Two-sided bounds on the ionization energies of F₂CC

F₂CC is planar (yz), with C–C′ in that order along the twofold axis z. It has C–F = 1.31 Å, C–C′ = 1.35 Å and ∠FCC′ = 123°. Ĥ is the Coulomb Hamiltonian of 22 electrons (8 more are frozen) in 13 orbitals: 4a₁² 2b₂² 5a₁² 6a₁² 3b₂² 1b₁² 7a₁² 1a₂² 4b₂² 8a₁² 2b₁² of Hartree–Fock (RHF) in cc-pVDZ, and the lowest 2 of the 5 virtual combinations closest to the STO-3G space. Its rounded integrals define a finite-basis problem, not the continuum one. Energies are in eV, with totals counted from E(RHF) = −274.447 Eh. The Fock levels are 4a₁ −47.40 (80% on F), 2b₂ −45.75 (87% on F), 5a₁ −29.36 (42% on C), 6a₁ −24.42 (66% on F), 3b₂ −22.63 (80% on F), 1b₁ −21.63 (79% on F), 7a₁ −19.81 (87% on F), 1a₂ −19.67 (100% on F), 4b₂ −19.04 (100% on F), 8a₁ −13.45 (89% on C′), 2b₁ −11.27 (54% on C′), 5b₂ 2.53 (87% on C′) and 3b₁ 6.22 (48% on C). Percentages are uncertified weights of orbitals on sets of like atoms and, below, of vectors in excitations i → a of the RHF determinant (only the largest are listed).

ψ is the lowest of 635 ¹A₁ states (in C₂v). Bound the vertical ionization energies I₁ ≤ I₂ ≤ …, counted within each symmetry, to ²B₁, ²A₁ and ²B₂ states of F₂CC⁺ in the same orbitals, with trial spaces of up to n + 1 holes and n particles (1h, 2h1p, …) and sharp floors under higher levels. Bounds are rounded outwards. Widths are taken from the printed bounds; other table entries, intermediate steps and diagnostics use unrounded values.

As exceptions, the intervals for I + ε and comparisons between bounds come from the printed numbers. In the tables, the Ritz value θ₁ is an upper bound, and so is rounded up.

A converged Temple bound fixes ψ's energy at −1.2643. Counted from there, Ritz values θ_j are upper bounds on I_j. Let W be the Gram matrix of their residuals, with W₁₁ = σ₁². Let β_m be level m + 1, rounded down after an untimed diagonalization and proved by a Cholesky factorization, so that I_(m+1) ≥ β_m. If θ_m < β_m, the eigenvalues of the m×m matrix θ_j δ_jk − W_jk/√((β_m − θ_j)(β_m − θ_k)) are lower bounds on I₁ to I_m (Lehmann; Temple for m = 1).

²B₁ has 3248 states, beginning with 94% 2b₁ hole, 75% 2b₁² → 3b₁, 84% 1a₂ 8a₁ → 5b₂ and 84% 8a₁² 2b₁ → 5b₂², and β₁ = 19.17, β₂ = 19.27 and β₃ = 20.05. The bare 2b₁ hole has θ = 11.267 + 1.264, and 35% of its variance is from 2h1p terms; its largest part is 8.3% 8a₁² 2b₁ → 5b₂². At 4h3p, θ₁ = 11.424, θ₂ = 19.190, W₁₁ = 0.3334, W₂₂ = 0.6840 and |W₁₂| = 0.3247. Temple gives I₁ ≥ 11.424 − 0.3334/(19.17 − 11.424) ≈ 11.38. For m = 2 the diagonal is 11.424 − 0.3334/7.846 = 11.38 and 19.190 − 0.6840/0.080 = 10.64, and the coupling 0.3247/√(7.846×0.080) = 0.410, so I₁ ≥ 10.41 and I₂ ≥ 11.55.
space | size | ms | θ₁ | σ₁ | I₁ ≥ (m = 1) | I₁ ≥ (m = 2) | I₁ ≥ (m = 3) | I₂ without β₁
1h | 2 | 22 | 12.54 | 5.09 | 8.63 | – | – | ≤ 22.90
2h1p | 63 | 30 | 12.16 | 4.53 | 9.23 | – | – | ≤ 20.25
3h2p | 547 | 61 | 11.46 | 1.10 | 11.29 | – | – | ≤ 19.70
4h3p | 1902 | 1400 | 11.424 | 0.577 | 11.380 | 10.418 | 11.383 | [18.20, 19.20]
At 4h3p, m = 2 is 23 times looser than Temple.

²A₁ has 3280 states, beginning with 88% 8a₁ hole, 91% 8a₁ 2b₁² → 5b₂², 74% 7a₁ hole and 79% 4b₂ 8a₁ → 5b₂, and β₁ = 17.24, β₂ = 18.49 and β₃ = 18.72. The bare 8a₁ hole has θ = 13.446 + 1.264, and 46% of its variance is from 2h1p terms; its largest part is 28% 8a₁ 2b₁ → 3b₁. At 2h1p, Temple gives I₁ ≥ 13.182 − 4.574²/(17.24 − 13.182) ≈ 8.02.
space | size | ms | θ₁ | σ₁ | I₁ ≥ (m = 1) | I₁ ≥ (m = 2) | I₁ ≥ (m = 3) | I₃ without β₂
1h | 5 | 34 | 14.72 | 6.98 | −4.55 | – | – | ≤ 25.69
2h1p | 65 | 36 | 13.19 | 4.57 | 8.02 | – | – | ≤ 20.77
3h2p | 549 | 69 | 12.51 | 1.37 | 12.10 | −1.74 | −26.27 | [12.20, 18.63]
4h3p | 1889 | 1400 | 12.47 | 0.729 | 12.35 | 12.34 | 11.44 | [14.70, 18.54]
At 3h2p, m = 3 is 95 times looser than Temple.

²B₂ has 3269 states, beginning with 91% 2b₁² → 5b₂, 78% 8a₁² → 5b₂, 88% 4b₂ hole and 69% 7a₁ 8a₁ → 5b₂, and β₁ = 16.86, β₂ = 17.86 and β₃ = 20.58. The bare 4b₂ hole has θ = 19.037 + 1.264, and 48% of its variance is from 2h1p terms; its largest part is 22% 4b₂ 2b₁² → 3b₁². At 2h1p, Temple gives I₁ ≥ 14.628 − 4.899²/(16.86 − 14.628) ≈ 3.87.
space | size | ms | θ₁ | σ₁ | I₁ ≥ (m = 1) | I₁ ≥ (m = 2) | I₁ ≥ (m = 3) | I₃ without β₂
1h | 3 | 40 | 20.31 | 7.68 | – | – | – | ≤ 47.02
2h1p | 64 | 43 | 14.63 | 4.90 | 3.87 | – | −1.89 | [10.80, 19.11]
3h2p | 545 | 66 | 13.88 | 3.00 | 10.85 | −26.43 | 12.43 | [16.64, 17.95]
4h3p | 1900 | 1200 | 13.666 | 0.388 | 13.618 | 13.629 | 13.643 | [17.40, 17.91]
At 3h2p, m = 3 is 2.1 times as tight as Temple. At 3h2p, m = 2 is 13 times looser than Temple.

The best bounds, including those from β, compare with Koopmans' theorem (ε is the Fock level, as rounded) as follows, for the distinct tabulated levels enclosed to within 2 eV:
state | largest part | I | width/I | Koopmans' −ε | I + ε
1 ²B₁ | 94% 2b₁ hole | [11.383, 11.424] | 0.36% | 11.27 | [0.113, 0.154]
1 ²A₁ | 88% 8a₁ hole | [12.35, 12.47] | 0.97% | 13.45 | [−1.10, −0.98]
1 ²B₂ | 91% 2b₁² → 5b₂ | [13.643, 13.666] | 0.17% | – | –
3 ²B₂ | 88% 4b₂ hole | [17.86, 17.91] | 0.28% | 19.04 | [−1.18, −1.13]
3 ²A₁ | 74% 7a₁ hole | [18.49, 18.54] | 0.27% | 19.81 | [−1.32, −1.27]
2 ²B₁ | 75% 2b₁² → 3b₁ | [19.17, 19.20] | 0.16% | – | –